Flux 0 or π in the t–J model on the three-leg ladder

Spin-½ electrons move on an infinite one-dimensional lattice with sites A, B and C in each cell, and the operators c are projected so that no site is doubly occupied. Each cell's bonds, with the far end's cell offset in brackets, are of three types:
  α (legs): A–A(1), C–C(1)
  β (legs): B–B(1)
  γ (rungs): A–B, B–C
Coordination numbers are 3 for A and C, and 4 for B.

  H = Σ_bonds [−t T_ij + J(S_i·S_j − (1/4) n_i n_j)],

with T_ij = Σ_σ (c†_iσ c_jσ + h.c.), n_i = n_i↑ + n_i↓ and S_i the spin at i. Here t = 1 and J = 1. In a second model t has the opposite sign on B–B(1) and B–C, in every cell. Which has the lower ground-state energy per site e, at n = 1/6, 1/3, 1/2, 2/3 and 5/6 electrons per site?

Bounds are rounded outwards (lower ones down, upper ones up). Gaps come from the printed numbers.

Only the product of signs around a ring matters. The mean diagonal element of the k-th power of the matrix −t_ij sums closed walks of k steps. For k = 2 to 6 it is 10/3, 0, 74/3, 0 and 676/3 in the first model, and 10/3, 0, 14, 0 and 196/3 in the second, so rings of four sites tell them apart.

Lower bounds come from Anderson's argument. In a symmetry-averaged state equivalent terms have equal means, so one cell of H − μ Σ n_i has the same mean as any cluster operator h with the same total coefficient for each type of term. That mean is at least the lowest level of h over all particle numbers. The equivalent sites are A ~ C. In the second model the symmetries may change signs of c, so within a type a hopping on a reversed bond counts with a minus sign. The coefficients are optimized on the sites A0 B0 A1 B1 A2, and then on A0 B0 C0 A1 B1 C1 A2 B2 C2, there with T_ij and S_i·S_j allowed on further pairs, in 1 s a point. Sites are named by position, so B1 is site B of cell 1. Upper bounds are from matrix-product states of bond dimension up to 56. The gap between the two is given relative to the energy that the upper bound gains over uncorrelated sites, filled at random.

For the first model at n = 1/2, with sites numbered from 1 as listed, the coefficients on five sites, at μ = −0.54, round to
  h = −0.79 T_13 − 1.21 T_35 − T_24 − 0.35 T_12 − 1.65 T_34 + 0.54 S_1·S_3 + 1.46 S_3·S_5 + S_2·S_4 − 0.02 S_1·S_2 + 2.02 S_3·S_4 − 0.17 n_1 n_3 − 0.33 n_3 n_5 − 0.25 n_2 n_4 − 0.06 n_1 n_2 − 0.44 n_3 n_4 − 0.36 n_1 + 1.13 n_3 + 0.31 n_5 − 0.08 n_2 + 0.62 n_4.
With 0, 1, 2, … electrons the lowest levels are about 0.00, −1.78, −2.943, −2.948, −2.85, −1.93. The proved minimum gives e ≥ [−2.9483 − 0.54 × 1.5]/3 ≥ −1.253. A separate certificate, not shown, has less rounded coefficients, and its own minimum over all particle numbers gives −1.252.

For the second, the coefficients on five sites, at μ = −1.34, round to
  h = −1.42 T_13 − 0.58 T_35 + T_24 − 0.85 T_12 − 1.15 T_34 + 2.31 S_1·S_3 − 0.31 S_3·S_5 + S_2·S_4 + 1.11 S_1·S_2 + 0.89 S_3·S_4 − 0.31 n_1 n_3 − 0.19 n_3 n_5 − 0.25 n_2 n_4 − 0.36 n_1 n_2 − 0.14 n_3 n_4 + 1.34 n_1 + 1.29 n_3 + 0.05 n_5 + 0.73 n_2 + 0.61 n_4.
The levels are about 0.00, −0.91, −1.359, −1.361, −0.91, −0.01. The proved minimum gives e ≥ [−1.3607 − 1.34 × 1.5]/3 ≥ −1.124.

The table's other lower bounds, including all those on 9 sites, come from separate certificates that are not shown. Unless stated otherwise, what follows uses the better lower bound in each row.
n | model | lower bound, 5 sites | lower bound, 9 sites | upper bound | uncorrelated sites | gap
1/6 | first | −0.570 | −0.545 | −0.510 | −0.012 | 7.0%
1/6 | second | −0.409 | −0.409 | −0.389 | −0.012 | 5.3%
1/3 | first | −1.019 | −0.902 | −0.818 | −0.046 | 11%
1/3 | second | −0.817 | −0.786 | −0.707 | −0.046 | 12%
1/2 | first | −1.252 | −1.093 | −0.996 | −0.104 | 11%
1/2 | second | −1.124 | −1.023 | −0.933 | −0.104 | 11%
2/3 | first | −1.272 | −1.166 | −1.053 | −0.185 | 13%
2/3 | second | −1.261 | −1.170 | −1.040 | −0.185 | 15%
5/6 | first | −1.218 | −1.133 | −1.042 | −0.289 | 12%
5/6 | second | −1.255 | −1.166 | −1.063 | −0.289 | 13%

The second energy minus the first lies, at
  n = 1/6: between −0.409 + 0.510 = 0.101 and −0.389 + 0.545 = 0.156, so the first model is lower.
  n = 1/3: between −0.786 + 0.818 = 0.032 and −0.707 + 0.902 = 0.195, so the first model is lower.
  n = 1/2: between −1.023 + 0.996 = −0.027 and −0.933 + 1.093 = 0.16, so these bounds do not decide. The trial energies differ by 0.063.
  n = 2/3: between −1.170 + 1.053 = −0.117 and −1.040 + 1.166 = 0.126, so these bounds do not decide. The trial energies differ by 0.013.
  n = 5/6: between −1.166 + 1.042 = −0.124 and −1.063 + 1.133 = 0.07, so these bounds do not decide. The trial energies differ by −0.021.
The 5-site bounds already decide n = 1/6 and 1/3.